Frustration among twelve commuting Pauli strings on six qubits

Each site has a spin ½ with Pauli matrices X, Y, Z, and a string is a product of these. Using the relations among its commuting terms, find the lowest eigenvalue E₀ of
  (a) H = 2Z₁Z₂ + 4Z₁Y₃ − 5Z₁X₄ − 5Z₁X₅ − 3Z₁X₆ − 3Z₂Y₃ − 2Z₂X₄ − 5Z₂X₅ − 5Y₃X₄ − 3Y₃X₆ − 2X₄X₆ − 5X₅X₆
  (b) H = −5Z₁Z₂ + 4Z₁X₃ − 5Z₁Y₄ − 2Z₁Z₅ − 5Z₁Y₆ − 2Z₂Y₄ − 2Z₂Y₆ − 5X₃Y₄ − 5X₃Z₅ − 5X₃Y₆ − 5Y₄Y₆ + 3Z₅Y₆
  (c) H = Z₁Z₂ − Z₁Z₃ − Z₁Z₅ − Z₁Z₆ − Z₂Z₃ − Z₂Z₄ − Z₂Z₅ + Z₂Z₆ + Z₃Z₄ + Z₃Z₅ − Z₃Z₆ − Z₄Z₆
  (d) H = −X₁X₂ − X₁Z₃ − X₁X₄ + X₁Y₅ − X₁Z₆ + X₂Z₃ + X₂Z₆ − Z₃X₄ − Z₃Y₅ − Z₃Z₆ − X₄Y₅ − X₄Z₆

(a) Give each string the sign that H favours: g₁ = −Z₁Z₂, g₂ = −Z₁Y₃, g₃ = Z₁X₄, g₄ = Z₁X₅, g₅ = Z₁X₆, g₆ = Z₂Y₃, g₇ = Z₂X₄, g₈ = Z₂X₅, g₉ = Y₃X₄, g₁₀ = Y₃X₆, g₁₁ = X₄X₆, g₁₂ = X₅X₆. With the projectors uₖ = (1 − gₖ)/2,
  H = −44 + 4u₁ + 8u₂ + 10u₃ + 10u₄ + 6u₅ + 6u₆ + 4u₇ + 10u₈ + 10u₉ + 6u₁₀ + 4u₁₁ + 10u₁₂.

Where a product is −1, at least one factor is −1. Among the frustrated products are
  g₁g₃g₇ = (−Z₂X₄)(Z₂X₄) = −1, so u₁ + u₃ + u₇ ≥ 1
  g₁g₄g₈ = (−Z₂X₅)(Z₂X₅) = −1, so u₁ + u₄ + u₈ ≥ 1
  g₂g₃g₉ = (−Y₃X₄)(Y₃X₄) = −1, so u₂ + u₃ + u₉ ≥ 1
With weights 2, 2 and 8 they add up to 4u₁ + 8u₂ + 10u₃ + 2u₄ + 2u₇ + 2u₈ + 8u₉ ≥ 12. No coefficient exceeds H's, so E₀ ≥ −44 + 12 = −32.

The strings g₁, g₂, g₃, g₄ and g₅ are independent, so some state has g₁ = g₂ = −1, g₃ = g₄ = g₅ = 1. In it
  g₆ = g₁g₂ = 1
  g₇ = −g₁g₃ = 1
  g₈ = −g₁g₄ = 1
  g₉ = −g₂g₃ = 1
  g₁₀ = −g₂g₅ = 1
  g₁₁ = g₃g₅ = 1
  g₁₂ = g₄g₅ = 1
It pays for g₁ and g₂, and has energy −44 + 4 + 8 = −32. The bounds meet, so E₀ = −32.

(b) Let g₁ = Z₁Z₂, g₂ = −Z₁X₃, g₃ = Z₁Y₄, g₄ = Z₁Z₅, g₅ = Z₁Y₆, g₆ = Z₂Y₄, g₇ = Z₂Y₆, g₈ = X₃Y₄, g₉ = X₃Z₅, g₁₀ = X₃Y₆, g₁₁ = Y₄Y₆, g₁₂ = −Z₅Y₆. Then
  H = −48 + 10u₁ + 8u₂ + 10u₃ + 4u₄ + 10u₅ + 4u₆ + 4u₇ + 10u₈ + 10u₉ + 10u₁₀ + 10u₁₁ + 6u₁₂.

Among the frustrated products are
  g₂g₃g₈ = (−X₃Y₄)(X₃Y₄) = −1, so u₂ + u₃ + u₈ ≥ 1
  g₄g₅g₁₂ = (Z₅Y₆)(−Z₅Y₆) = −1, so u₄ + u₅ + u₁₂ ≥ 1
  g₉g₁₀g₁₂ = (Z₅Y₆)(−Z₅Y₆) = −1, so u₉ + u₁₀ + u₁₂ ≥ 1
With weights 8, 4 and 2 they add up to 8u₂ + 8u₃ + 4u₄ + 4u₅ + 8u₈ + 2u₉ + 2u₁₀ + 6u₁₂ ≥ 14, so E₀ ≥ −48 + 14 = −34.

The strings g₁, g₂, g₃, g₄ and g₅ are independent, so some state has g₁ = g₃ = g₄ = g₅ = 1, g₂ = −1. In it
  g₆ = g₁g₃ = 1
  g₇ = g₁g₅ = 1
  g₈ = −g₂g₃ = 1
  g₉ = −g₂g₄ = 1
  g₁₀ = −g₂g₅ = 1
  g₁₁ = g₃g₅ = 1
  g₁₂ = −g₄g₅ = −1
It pays for g₂ and g₁₂, and has energy −48 + 8 + 6 = −34. The bounds meet, so E₀ = −34.

(c) Let g₁ = −Z₁Z₂, g₂ = Z₁Z₃, g₃ = Z₁Z₅, g₄ = Z₁Z₆, g₅ = Z₂Z₃, g₆ = Z₂Z₄, g₇ = Z₂Z₅, g₈ = −Z₂Z₆, g₉ = −Z₃Z₄, g₁₀ = −Z₃Z₅, g₁₁ = Z₃Z₆, g₁₂ = Z₄Z₆. Then
  H = −12 + 2u₁ + 2u₂ + 2u₃ + 2u₄ + 2u₅ + 2u₆ + 2u₇ + 2u₈ + 2u₉ + 2u₁₀ + 2u₁₁ + 2u₁₂.

Among the frustrated products are
  g₁g₂g₅ = (−Z₂Z₃)(Z₂Z₃) = −1, so u₁ + u₂ + u₅ ≥ 1
  g₁g₃g₇ = (−Z₂Z₅)(Z₂Z₅) = −1, so u₁ + u₃ + u₇ ≥ 1
  g₂g₃g₁₀ = (Z₃Z₅)(−Z₃Z₅) = −1, so u₂ + u₃ + u₁₀ ≥ 1
  g₅g₇g₁₀ = (Z₃Z₅)(−Z₃Z₅) = −1, so u₅ + u₇ + u₁₀ ≥ 1
  g₅g₈g₁₁ = (−Z₃Z₆)(Z₃Z₆) = −1, so u₅ + u₈ + u₁₁ ≥ 1
  g₆g₈g₁₂ = (−Z₄Z₆)(Z₄Z₆) = −1, so u₆ + u₈ + u₁₂ ≥ 1
  g₉g₁₁g₁₂ = (−Z₄Z₆)(Z₄Z₆) = −1, so u₉ + u₁₁ + u₁₂ ≥ 1
With weights 1/2, 1/2, 3/2, 1/2, 1, 1 and 1 they add up to u₁ + 2u₂ + 2u₃ + 2u₅ + u₆ + u₇ + 2u₈ + u₉ + 2u₁₀ + 2u₁₁ + 2u₁₂ ≥ 6, so E₀ ≥ −12 + 6 = −6.

The strings g₁, g₂, g₃, g₄ and g₆ are independent, so some state has g₁ = g₂ = g₄ = g₆ = 1, g₃ = −1. In it
  g₅ = −g₁g₂ = −1
  g₇ = −g₁g₃ = 1
  g₈ = g₁g₄ = 1
  g₉ = g₁g₂g₆ = 1
  g₁₀ = −g₂g₃ = 1
  g₁₁ = g₂g₄ = 1
  g₁₂ = −g₁g₄g₆ = −1
It pays for g₃, g₅ and g₁₂, and has energy −12 + 2 + 2 + 2 = −6. The bounds meet, so E₀ = −6.

(d) Let g₁ = X₁X₂, g₂ = X₁Z₃, g₃ = X₁X₄, g₄ = −X₁Y₅, g₅ = X₁Z₆, g₆ = −X₂Z₃, g₇ = −X₂Z₆, g₈ = Z₃X₄, g₉ = Z₃Y₅, g₁₀ = Z₃Z₆, g₁₁ = X₄Y₅, g₁₂ = X₄Z₆. Then
  H = −12 + 2u₁ + 2u₂ + 2u₃ + 2u₄ + 2u₅ + 2u₆ + 2u₇ + 2u₈ + 2u₉ + 2u₁₀ + 2u₁₁ + 2u₁₂.

Among the frustrated products are
  g₁g₅g₇ = (X₂Z₆)(−X₂Z₆) = −1, so u₁ + u₅ + u₇ ≥ 1
  g₂g₄g₉ = (−Z₃Y₅)(Z₃Y₅) = −1, so u₂ + u₄ + u₉ ≥ 1
With weights 2 and 2 they add up to 2u₁ + 2u₂ + 2u₄ + 2u₅ + 2u₇ + 2u₉ ≥ 4, so E₀ ≥ −12 + 4 = −8.

The strings g₁, g₂, g₃, g₄ and g₅ are independent, so some state has g₁ = g₄ = −1, g₂ = g₃ = g₅ = 1. In it
  g₆ = −g₁g₂ = 1
  g₇ = −g₁g₅ = 1
  g₈ = g₂g₃ = 1
  g₉ = −g₂g₄ = 1
  g₁₀ = g₂g₅ = 1
  g₁₁ = −g₃g₄ = 1
  g₁₂ = g₃g₅ = 1
It pays for g₁ and g₄, and has energy −12 + 2 + 2 = −8. The bounds meet, so E₀ = −8.